Rydberg blockade on an 18-site patch of the triangular lattice, at detuning Δ = −1

18 atoms sit on a triangular grid of spacing 1 (dots are empty):
   .   .   1   .
 .   .   2   3
   4   5   6   7
 8   9  10  11
  12  13  14  15
 .   .  16  17
   .   .  18   .
A radius of 1.3 blockades 37 pairs. No such pair may be doubly excited. In units of half the Rabi frequency, H = −Σ σˣᵢ − Δk on the allowed configurations, where k counts excited atoms and Δ = −1. Bound the lowest energy E₀.

Bounds, including those on Hψ/ψ, ⟨k⟩ and the cliques' levels, are rounded outwards (lower ones down, upper ones up). Widths come from the printed bounds.

Keeping the blockade only inside the cliques {1,2,3}, {4,5}, {6,7,11}, {8,9,12}, {10,13,14}, {15}, {16,17,18} enlarges the space, which can only lower the energy. Each clique is then a superatom whose drive grows as √size, with lowest level −(−1 + √(1 + 4×3))/2 > −1.303, −(−1 + √(1 + 4×2))/2 = −1 and −(−1 + √(1 + 4×1))/2 > −0.619, so E₀ ≥ −5×1.303 − 1 − 0.619 = −8.134.

Off-diagonal elements are ≤ 0, so E₀ ≥ min Hψ/ψ for any ψ > 0 (Barta). The N(k) configurations with k excitations leave at most F(k) atoms free to be excited. Take ψ = 0.46ᵏ. Then Hψ/ψ (last column) is lowest for an excited set that leaves the most free:
k | N | such a set | its free atoms | F | −k/0.46 + k − 0.46F ≥
0 | 1 | {} | {1…18} | 18 | −8.28
1 | 18 | {1} | {4…18} | 15 | −8.08
2 | 116 | {1,7} | {4,5,8,9,10,12…18} | 12 | −7.87
3 | 335 | {1,4,12} | {6,7,10,11,14…18} | 9 | −7.67
4 | 444 | {1,7,15,18} | {4,5,8,9,10,12,13} | 7 | −7.92
5 | 258 | {1,4,7,10,12} | {15,16,17,18} | 4 | −7.71
6 | 60 | {1,4,7,10,12,15} | {16,18} | 2 | −7.97
7 | 5 | {1,4,7,10,12,15,16} | {} | 0 | −8.22
So this ψ gives E₀ ≥ −8.28. From above, ψ = 0.4ᵏ weights the rows by N×0.16ᵏ, mostly k = 0 (11.7%), k = 1 (33.7%), k = 2 (34.8%), k = 3 (16.1%) and k = 4 (3.4%). The unrounded weights give ⟨k⟩ ≥ 1.667, so E₀ ≤ −(−1 + 2/0.4)⟨k⟩ ≤ −6.66.

Now let ψ be any function of k. Barta gives E₀ ≥ −7.89 if every ratio r(k) = ψ(k+1)/ψ(k) has F(k)r(k) ≤ 7.89 + k − k/r(k−1). Rounding each down:
  r(0) = 7.89/18 → 0.438
  r(1) = (7.89 + 1 − 1/0.438)/15 → 0.44
  r(2) = (7.89 + 2 − 2/0.44)/12 → 0.445
  r(3) = (7.89 + 3 − 3/0.445)/9 → 0.46
  r(4) = (7.89 + 4 − 4/0.46)/7 → 0.456
  r(5) = (7.89 + 5 − 5/0.456)/4 → 0.481
  r(6) = (7.89 + 6 − 6/0.481)/2 → 0.707
and finally 7.89 + 7 − 7/0.707 ≈ 5.0 ≥ 0. This is a tridiagonal eigenproblem with squared off-diagonals (k+1)F(k) = 18, 30, 36, 36, 35, 24, 14. Rayleigh's upper bound replaces F(k) by its mean (k+1)N(k+1)/N(k), giving 18, 2²×116/18 ≈ 25.8, 3²×335/116 ≈ 26.0, 4²×444/335 ≈ 21.2, 5²×258/444 ≈ 14.5, 6²×60/258 ≈ 8.37, 7²×5/60 ≈ 4.08.

Or each excited atom brings its own factor:
atoms | neighbours | factor | true occupation ≈
1, 18 | 1: {2,3} | 0.45 | 0.16
4, 12 | 4: {5,8,9} | 0.49 | 0.13
7, 15 | 7: {3,6,11} | 0.5 | 0.14
8 | 8: {4,9,12} | 0.47 | 0.11
2, 16 | 2: {1,3,5,6} | 0.44 | 0.09
3, 17 | 3: {1,2,6,7} | 0.4 | 0.07
5, 13 | 5: {2,4,6,9,10} | 0.47 | 0.08
11 | 11: {6,7,10,14,15} | 0.4 | 0.07
6, 14 | 6: {2,3,5,7,10,11} | 0.38 | 0.05
9 | 9: {4,5,8,10,12,13} | 0.32 | 0.04
10 | 10: {5,6,9,11,13,14} | 0.44 | 0.08
Of the 1237 configurations, none is worse than the first of these three:
  {2,4,7,10,12,15,16} excited, none free: 7 − 3/0.44 − 2/0.49 − 2/0.5 ≥ −7.900
  none excited, all free: −2×0.45 − 3×0.44 − 3×0.4 − 2×0.49 − 3×0.47 − 2×0.38 − 2×0.5 − 0.32 ≥ −7.890
  {3,5,8,11,13,17} excited, none free: 6 − 3/0.4 − 3/0.47 ≥ −7.883
So E₀ ≥ −7.900, against −8.28 with one factor.

Barta's and Rayleigh's bounds, each optimized separately, with parameters counted after symmetry and widths relative to the 6.7712 that driving provably gains:
  ψ(k), from the two tridiagonal eigenvalues (7 parameters): [−7.8819, −6.6787], 18%
  a factor per excited atom (11 parameters): [−7.8817, −6.7591], 17%
  × a function of k (17 parameters, 0.1 s): [−7.2678, −6.7621], 7.5%
  × a factor per free atom (27 parameters, 0.2 s): [−6.8363, −6.7708], 0.97%
  × pair factors at distance 2 in the blockade graph (49 parameters, 0.5 s): [−6.7996, −6.7710], 0.42%
  eigenvector (all 1237 configurations): [−6.7713, −6.7712]

Elsewhere ψ(k) gives [−3.88, −3.61] at Δ = −4, [−10.65, −8.64] at Δ = 0, [−19.39, −16.21] at Δ = 2 and [−140.70, −140.20] at Δ = 20. For large Δ the ends approach −7Δ − 14/Δ and −7Δ − 4.08/Δ.